Bounds on the magnetization curve of the mixed-spin (1, 1/2) Heisenberg antiferromagnet on a 1/6-depleted kagome lattice, J = (1/3, 2/3, 1, 1/2)

Spins 1 (A and D sites) and 1/2 (B and C sites) sit on an infinite kagome lattice with 1/6 of its sites removed. Its 2D cell has ten sites (A1, A2, B1, B2, C1 to C4, D1, D2), and B2(−1,0) is B2 shifted by (−1,0) cells. Each cell's 16 bonds form four symmetry classes:
class 1, J₁ = 1/3: A1–C1, A1–C3, A2–C2, A2–C4 (making three-site paths)
class 2, J₂ = 2/3: A1–B1, A1–B2, A2–B1, A2–B2(−1,0) (making chains)
class 3, J₃ = 1: C1–D1, C2–D1(0,1), C3–D2, C4–D2(−1,1) (making three-site paths)
class 4, J₄ = 1/2: B1–C1, B1–C2, B2–C3, B2–C4(1,0) (making three-site paths)
H = Σ J Sᵢ·Sⱼ − h Σ Sᶻᵢ counts each bond once, with ħ = 1. Bound the ground-state energy per site e at every h ≥ 0, and the field h* at which all spins become polarized.

Decimal bounds and ranges are rounded outwards (lower ends down, upper ends up), the cone's coefficient of sin²θ up and its highest h down. Gaps come from the rounded bounds.

Let c₁, c₂, c₃, c₄ be the mean of ⟨S·S⟩ over each class, and m that of ⟨Sᶻ⟩, which by site letter is m = (1/5)m(A) + (1/5)m(B) + (2/5)m(C) + (1/5)m(D). Then e = (2/15)c₁ + (4/15)c₂ + (2/5)c₃ + (1/5)c₄ − hm. A piece with total spin T has Tᶻ ≤ T, so any rising line under its levels, plotted against T, is an operator inequality in Tᶻ. Averaged over the piece's symmetry copies, it holds for these means in any state. S₁, S₂, … are a piece's spins as listed, and a sum of spins shares its letter with its quantum number.

The bond C1–A1 has levels −1, 1/2 at T = 1/2, 3/2, so c₁ ≥ max[−1, (3/2)m(A) + (3/2)m(C) − 7/4].
The bond B1–A1 likewise gives c₂ ≥ max[−1, (3/2)m(A) + (3/2)m(B) − 7/4].
The bond C1–D1 likewise gives c₃ ≥ max[−1, (3/2)m(C) + (3/2)m(D) − 7/4].
The bond B1–C1 has levels −3/4, 1/4 at T = 0, 1, so c₄ ≥ max[−3/4, m(B) + m(C) − 3/4].
(a) On the triangle {B1, C1, A1}, T = S₁+S₂+S₃ gives S₁·S₂ + S₁·S₃ + S₂·S₃ = (1/2)T(T+1) − 7/4. Its lowest level for each T is −7/4, −3/4, 5/4 at T = 0, 1, 2, and Tᶻ averages to m(A) + m(B) + m(C). So
  c₁ + c₂ + c₄ ≥ max[−7/4, m(A) + m(B) + m(C) − 7/4, 2m(A) + 2m(B) + 2m(C) − 11/4].
(b) On the two-arm star {D1, C1, C2(0,−1)}, K = S₂+S₃ and T = S₁+K give S₁·K = (1/2)T(T+1) − (1/2)K(K+1) − 1. Its lowest level for each T is −2, −1, 1 at T = 0, 1, 2, and Tᶻ averages to 2m(C) + m(D). So
  2c₃ ≥ max[−2, 2m(C) + m(D) − 2, 4m(C) + 2m(D) − 3].
(c) On the bow tie {B1, C1, A1, C2, A2}, K = S₂+S₃, L = S₄+S₅, M = K+L and T = S₁+M give 3S₁·M + S₄·S₅ + S₂·S₃ = (3/2)T(T+1) − (3/2)M(M+1) + (1/2)L(L+1) + (1/2)K(K+1) − 31/8. Its lowest level for each T is −5, −5, −5, 11/2 at T = 1/2, 3/2, 5/2, 7/2, and Tᶻ averages to 2m(A) + m(B) + 2m(C). So
  2c₁ + 6c₂ + 6c₄ ≥ max[−5, 21m(A) + (21/2)m(B) + 21m(C) − 125/4].
(d) On the tailed triangle {C1, D1, B1, A1}, K = S₃+S₄, L = S₂+K and T = S₁+L give 3S₁·L + S₃·S₄ = (3/2)T(T+1) − (3/2)L(L+1) + (1/2)K(K+1) − 5/2. Its lowest level for each T is −13/4, −19/4, −19/4, 17/4 at T = 0, 1, 2, 3, and Tᶻ averages to m(A) + m(B) + m(C) + m(D). So
  3c₁ + c₂ + 3c₃ + 3c₄ ≥ max[−19/4, 9m(A) + 9m(B) + 9m(C) + 9m(D) − 91/4].

Minimizing e under these, with c₁ ≤ 1/2, c₂ ≤ 1/2, c₃ ≤ 1/2, c₄ ≤ 1/4, |m(A)| ≤ 1, |m(B)| ≤ 1/2, |m(C)| ≤ 1/2 and |m(D)| ≤ 1, gives a broken line:
h | optimal c₁, c₂, c₃, c₄ | optimal m(A), m(B), m(C), m(D) | e ≥
0 to 7/9 | −17/32, −29/32, −1, 1/4 | 1/16, 1/2, 0, 0 | −53/80 − (9/80)h
7/9 to 1 | −173/224, −185/224, −11/14, 1/4 | 13/112, 1/2, −3/14, 6/7 | −47/80 − (117/560)h
1 to 7/5 | −5/224, −17/224, −11/14, −3/4 | 101/112, 3/14, −3/14, 6/7 | −39/80 − (173/560)h
7/5 to 23/13 | 1/8, −1/8, −11/16, −3/4 | 1, 1/12, −1/12, 19/24 | −53/120 − (41/120)h
23/13 to 43/17 | 25/56, −19/56, −1/2, −9/14 | 1, −5/84, 1/6, 2/3 | −151/420 − (163/420)h
43/17 to 13/5 | 1/2, −3/8, −3/8, −5/8 | 1, −1/12, 5/24, 17/24 | −37/120 − (49/120)h
above 13/5 | 1/2, 1/2, 1/2, 1/4 | 1, 1/2, 1/2, 1 | 9/20 − (7/10)h
As e is concave in h, and its slope is at least −7/10, only the corners need proof, each by a positive combination of the inequalities. For example:
  h = 0: e = (7/20)c₃ + (1/10)(−c₄) + (1/12)(c₁ + 3c₂ + 3c₄) + (1/60)(3c₁ + c₂ + 3c₃ + 3c₄) ≥ −7/20 − 1/40 − 5/24 − 19/240 = −53/80
  h = 7/5: e = (4/75)(2c₂ − 3m(A) − 3m(B)) + (1/25)(2c₃ − 3m(C) − 3m(D)) + (1/25)c₄ + (3/25)(c₁ + c₂ + c₄ − m(A) − m(B) − m(C)) + (4/25)(2c₃ − 2m(C) − m(D)) + (1/75)(c₁ + 3c₂ + 3c₄) ≥ −14/75 − 7/50 − 3/100 − 21/100 − 8/25 − 1/30 = −23/25
  h = 13/5: e = (1/25)(−m(A)) + (2/75)(−c₁) + (4/75)(2c₂ − 3m(A) − 3m(B)) + (3/25)(2c₃ − 3m(C) − 3m(D)) + (1/25)(c₄ − m(B) − m(C)) + (4/25)(c₁ + c₂ + c₄ − 2m(A) − 2m(B) − 2m(C)) + (4/25)(c₃ − 2m(C) − m(D)) ≥ −1/25 − 1/75 − 14/75 − 21/50 − 3/100 − 11/25 − 6/25 = −137/100

Trial states give upper bounds. In the cone state the spins have azimuth 0° at A1, 0° at A2, 160° at B1, 160° at B2, 235° at C1, 230° at C2, 225° at C3, 220° at C4, 55° at D1, 45° at D2, advancing by 0° and 355° per cell along the axes, and one polar angle θ. So e ≤ −0.351 sin²θ + (9/20) cos²θ − (7/10)h cos θ, which is least at cos θ ≈ 0.4370 h, up to 1.
State 1 has all spins up: c₁ = 1/2, c₂ = 1/2, c₃ = 1/2, c₄ = 1/4 and m = 7/10, so e ≤ 9/20 − (7/10)h.

The pieces are added one at a time below. Gaps are relative to 0.351, the size of the trial energy at h = 0. The last column is what the inequalities allow once e is at most the trial energy, before that is rounded.
h | e ≥ from bonds | with (a) | with (b) | with (c) | with (d) | e ≤ | gap | m over its saturated value
0 | −0.950 | −0.817 | −0.817 | −0.684 | −0.663 | −0.351 (cone) | 89% | ≤ 0.56
0.5 | −1.050 | −0.867 | −0.867 | −0.750 | −0.719 | −0.389 (cone) | 94% | ≤ 0.67
1 | −1.150 | −0.950 | −0.917 | −0.825 | −0.797 | −0.503 (cone) | 84% | ≤ 0.78
1.5 | −1.250 | −1.100 | −0.975 | −0.955 | −0.955 | −0.695 (cone) | 74% | 0.03 to 0.88
2 | −1.350 | −1.250 | −1.150 | −1.136 | −1.136 | −0.962 (cone) | 50% | 0.24 to 0.97
2.5 | −1.500 | −1.400 | −1.334 | −1.330 | −1.330 | −1.300 (state 1) | 8.5% | 0.49 to 1.00

Above h = 13/5 the lower bound equals the polarized state's energy, so h* ≤ 13/5. The cone is lower than that state up to h = 2.288. Small tilts εu, with u = −2, −2, 6, 6, −3, −3, −3, −3, 2, 2 on A1, A2, B1, B2, C1, C2, C3, C4, D1, D2, do better. As Σ(uᵢ − uⱼ)² is 4, 256, 100 and 324 by class, they change a cell's energy by ε²/2 times hΣSᵢuᵢ² − ΣJSᵢSⱼ(uᵢ − uⱼ)² = 70h − 353/2, which is negative for h < 353/140. So 2.521 ≤ h* ≤ 2.600.